Sturmian bounds for He₂H₃⁶⁺ as an evenly spaced chain

Nuclei 1–5, of charges 2, 1, 1, 1, 2, are fixed on the z axis at 0, 0.6, 1.2, 1.8 and 2.4. An electron in ℝ³, at distances r₁, …, r₅ from them, has H = −½Δ − 2/r₁ − 1/r₂ − 1/r₃ − 1/r₄ − 2/r₅ in atomic units. We enclose its ground energy E.

Bounds are rounded outwards (lower ones down, upper ones up), and the ratios Mv/v up for E's lower bound and down for its upper one. Gaps and percentages of −E come from the printed bounds.

The point group D∞h makes the sites within {1,5} and {2,4} equivalent. The table gives the distances Rᵢⱼ, the potential of the other charges Zⱼ, and ⟨H⟩ (rounded up) in each nucleus's own 1s orbital. Distances, overlaps and matrices are shown rounded, but used unrounded.
site | to 1 | to 2 | to 3 | to 4 | to 5 | Σ Zⱼ/Rᵢⱼ | 1s energy
1 | 0 | 0.6 | 1.2 | 1.8 | 2.4 | 3.89 | −5.53
2 | 0.6 | 0 | 0.6 | 1.2 | 1.8 | 6.94 | −4.78
3 | 1.2 | 0.6 | 0 | 0.6 | 1.2 | 6.67 | −4.89
Site 1 gives E ≤ −5.53, and merging all 7 units of charge gives E ≥ −24.5.

In the inner product of −½Δ + k²/2, k/rᵢ = Σₙ Pᵢₙ/n, where Pᵢₙ projects on the n² Sturmians of shell n about site i (hydrogen orbitals, all with exponent k). So H ≥ −k²/2 exactly when K = Σ ZᵢPᵢₙ/n is at most k (Birman–Schwinger). Past shell N, replacing 1/n by 1/(N+1) raises K and gives a lower bound on E, while replacing it by 0 gives an upper bound. As Σₙ Pᵢₙ = 1, either leaves a finite matrix.

For N = 1, K ≤ 3.5 + ½Σ ZᵢPᵢ₁, and that sum's nonzero eigenvalues are those of Mᵢⱼ = S(Rᵢⱼ)Zⱼ, with the overlap S(R) = (1+kR)e^(−kR). For a positive v, the top one lies between the least and greatest (Mv)ᵢ/vᵢ (Collatz–Wielandt). At k = 4.6, S(0.6) = 0.238, S(1.2) = 0.026, S(1.8) = 0.0024 and the rest are under 0.0005. Here are M, with its columns summed over equivalent sites, and a v:
M | 1,5 | 2,4 | 3 | v | Mv/v
1 | 2.000 | 0.240 | 0.026 | 4 | 2.194
2 | 0.481 | 1.026 | 0.238 | 3 | 1.826
3 | 0.104 | 0.476 | 1 | 2 | 1.923
So K ≤ 3.5 + 2.194/2 ≤ 4.6, and E ≥ −10.58.
For the upper bound, K ≥ Σ ZᵢPᵢ₁. At k = 2.7, S(0.6) = 0.518, S(1.2) = 0.166, S(1.8) = 0.045 and S(2.4) = 0.011. Here are M, with its columns summed over equivalent sites, and a v:
M | 1,5 | 2,4 | 3 | v | Mv/v
1 | 2.023 | 0.564 | 0.166 | 1 | 2.752
2 | 1.128 | 1.166 | 0.518 | 1 | 2.812
3 | 0.664 | 1.037 | 1 | 1 | 2.701
So K reaches 2.701 ≥ 2.7, and E ≤ −3.645.

More shells, with k tuned, give these bounds in interval arithmetic. Only functions invariant under D∞h are needed, as the ground state is positive.
N | functions | tail 7/(N+1) | lower | upper | gap/(−E) | time
1 | 3 | 7/2 | −10.5 | −3.7 | 103% | 20 ms
2 | 8 | 7/3 | −7.71 | −4.89 | 43% | 10 ms
3 | 16 | 7/4 | −6.99 | −5.80 | 18% | 10 ms
4 | 26 | 7/5 | −6.74 | −6.23 | 7.7% | 20 ms
6 | 54 | 1 | −6.64 | −6.49 | 2.3% | 20 ms
8 | 92 | 7/9 | −6.608 | −6.554 | 0.82% | 20 ms
12 | 198 | 7/13 | −6.596 | −6.579 | 0.26% | 50 ms
16 | 344 | 7/17 | −6.5926 | −6.5855 | 0.11% | 0.1 s
20 | 530 | 1/3 | −6.5915 | −6.5875 | 0.061% | 0.3 s
From N = 12 to 20 the gap falls like N^−2.8. The upper bound passes site 1's −5.53 by N = 3. An uncertified Ritz calculation in 233 Gaussians gives −6.5899.

A cut only misprices the weight beyond it. Here, uncertified, are the N = 20 trial state's weights ⟨Pᵢₙ⟩ in percent, the Gaussians' ⟨1/rᵢ⟩ = −∂E/∂Zᵢ, and the same derivative of the N = 2 lower bound.
site | n=1 | 2 | 3 | 4 | 5 | n>5 | ⟨1/rᵢ⟩ | at N=2
1 | 20.7 | 19.9 | 19.6 | 15.7 | 10.6 | 13.5 | 1.09 | 1.97
2 | 36.4 | 25.6 | 20.0 | 7.7 | 5.2 | 5.1 | 1.44 | 1.68
3 | 40.3 | 30.7 | 20.7 | 2.1 | 3.6 | 2.6 | 1.55 | 1.47
So ⟨−½Δ⟩ ≈ −6.590 + 4×1.09 + 2×1.44 + 1.55 ≈ 2.2. Cutting only some sites from 20 shells to 2 drops the lower bound from −6.592 to −7.245 for {1,5} (9.9% of −E), −6.733 for {2,4} (2.1%) and −6.627 for {3} (0.53%).

Taking one nucleus away, with the others fixed, releases its repulsion less the rise in E:
removed | N | new E | repulsion lost | net energy released
1 | 16 | [−5.2735, −5.2692] | [7.7777, 7.7778] | [6.4554, 6.4638]
2 | 16 | [−5.5588, −5.5495] | [6.9444, 6.9445] | [5.902, 5.916]
3 | 16 | [−5.249, −5.237] | [6.6666, 6.6667] | [5.312, 5.329]
Losing nucleus 1 provably releases most among these.